The vorticity at which a superconducting disc nucleates in a non-uniform field

The linearized Ginzburg–Landau operator H = (−i∇ − A)² + 4r² acts on the continuum disc r < 1, with ∂ψ/∂r = −2ψ at r = 1. The field is B = 8 − 8r², plus a line of 0.25 flux quanta at the centre, where ψ vanishes, so A_φ = 0.25/r + 4r − 2r³. Which angular factor e^(imφ) has the lowest level E, and what is E?

Bounds are rounded outwards (lower ones down, upper ones up). Gaps come from the printed numbers.

The enclosed flux is Φ = 0.25 + 4r² − 2r⁴ quanta, and sector m has the potential (m − Φ)²/r² + 4r². Since 0.25 ≤ Φ ≤ 2.25, any m < 0 or m > 3 has a higher potential everywhere than the nearer of those two, and can't be lowest. Put x = r² and write the radial function as r^|m − 0.25| f(x). For f > 0 obeying the boundary conditions, a sector's lowest level lies within the range of Hf/f (Barta). When its numerator and denominator are expanded in x^j(1 − x)^(n − j), with n the larger degree, Hf/f is a weighted mean of the ratios of their coefficients. Numerical solutions suggest separating the sectors at 8.2.

m = 1: Hf = −4x f″ − 7f′ − (6 − 23x + 16x² − 4x³)f, with f′(1) = −(11/8)f(1).
  f = 32 − 44x + 28x² − 9x³ + x⁴, f′ = −44 + 56x − 27x² + 4x³,
  Hf/f = (116 + 384x − 1287x² + 1454x³ − 837x⁴ + 279x⁵ − 52x⁶ + 4x⁷)/(32 − 44x + 28x² − 9x³ + x⁴).
The ratios are 116/32 ≈ 3.63, 1196/180 ≈ 6.64, 3453/436 ≈ 7.92, 4839/591 ≈ 8.19, 3849/485 ≈ 7.94, 1818/241 ≈ 7.54, 492/67 ≈ 7.34, 61/8 ≈ 7.63, all below 8.2.

m = 0: Hf = −4x f″ − 5f′ + (2 + 19x − 16x² + 4x³)f, with f′(1) = −(9/8)f(1).
  f = 27 − 35x + 22x² − 6x³, f′ = −35 + 44x − 18x²,
  Hf/f = (229 + 47x − 819x² + 1074x³ − 606x⁴ + 184x⁵ − 24x⁶)/(27 − 35x + 22x² − 6x³).
The ratios are 229/27 ≈ 8.48, 1421/127 ≈ 11.19, 2851/252 ≈ 11.31, 2848/272 ≈ 10.47, 1607/169 ≈ 9.51, 527/57 ≈ 9.25, 85/8 ≈ 10.63, all above 8.2.

m = 2: Hf = −4x f″ − 11f′ − (14 − 27x + 16x² − 4x³)f, with f′(1) = −(15/8)f(1).
  f = 54 − 111x + 122x² − 87x³ + 37x⁴ − 7x⁵, f′ = −111 + 244x − 261x² + 148x³ − 35x⁴,
  Hf/f = (465 − 648x − 610x² + 3100x³ − 4318x⁴ + 2977x⁵ − 1129x⁶ + 260x⁷ − 28x⁸)/(54 − 111x + 122x² − 87x³ + 37x⁴ − 7x⁵).
The ratios are 465/54 ≈ 8.61, 3072/321 ≈ 9.57, 7874/857 ≈ 9.19, 11872/1338 ≈ 8.87, 11902/1327 ≈ 8.97, 7865/850 ≈ 9.25, 3156/342 ≈ 9.23, 685/79 ≈ 8.67, 69/8 ≈ 8.63, all above 8.2.

m = 3: Hf = −4x f″ − 15f′ − (22 − 31x + 16x² − 4x³)f, with f′(1) = −(19/8)f(1).
  f = 73 − 155x + 151x² − 78x³ + 17x⁴, f′ = −155 + 302x − 234x² + 68x³,
  Hf/f = (719 − 65x − 3913x² + 7333x³ − 5828x⁴ + 2379x⁵ − 584x⁶ + 68x⁷)/(73 − 155x + 151x² − 78x³ + 17x⁴).
The ratios are 719/73 ≈ 9.85, 4968/356 ≈ 13.96, 10796/754 ≈ 14.32, 11958/907 ≈ 13.18, 8239/670 ≈ 12.30, 3887/301 ≈ 12.91, 1100/75 ≈ 14.67, 109/8 ≈ 13.63, all above 8.2.

So the ground state has m = 1. Polynomials fitted to flatten Hf/f about the numerical energies, checked exactly, for it and for m = 2, which lies about 2.04 higher:
degree | E ≥ | E ≤ | m = 2 level ≥ | ≤ | E's gap/splitting | seconds
3 | 5.1 | 8.0 | 6.1 | 10.7 | 1.4 | 0.01
4 | 6.64 | 7.25 | 8.4 | 9.5 | 0.30 | 0.02
6 | 6.985 | 7.005 | 9.021 | 9.052 | 0.0098 | 0.02
8 | 6.99536 | 6.99571 | 9.03657 | 9.03713 | 1.7e-4 | 0.03
11 | 6.99553544 | 6.99553591 | 9.03685136 | 9.03685209 | 2.3e-7 | 0.05

The candidate sectors' lowest levels are about 10.071 (m = 0), 6.996 (m = 1), 9.037 (m = 2) and 13.333 (m = 3).

The lowest sector as B is scaled, with the flux line fixed:
factor | m | lower | upper
0.3 | 0 | 5.9901 | 5.9902
0.55 | 1 | 6.5655 | 6.5656
0.85 | 1 | 6.7024 | 6.7025
1 | 1 | 6.9955 | 6.9956
1.1 | 1 | 7.2698 | 7.2699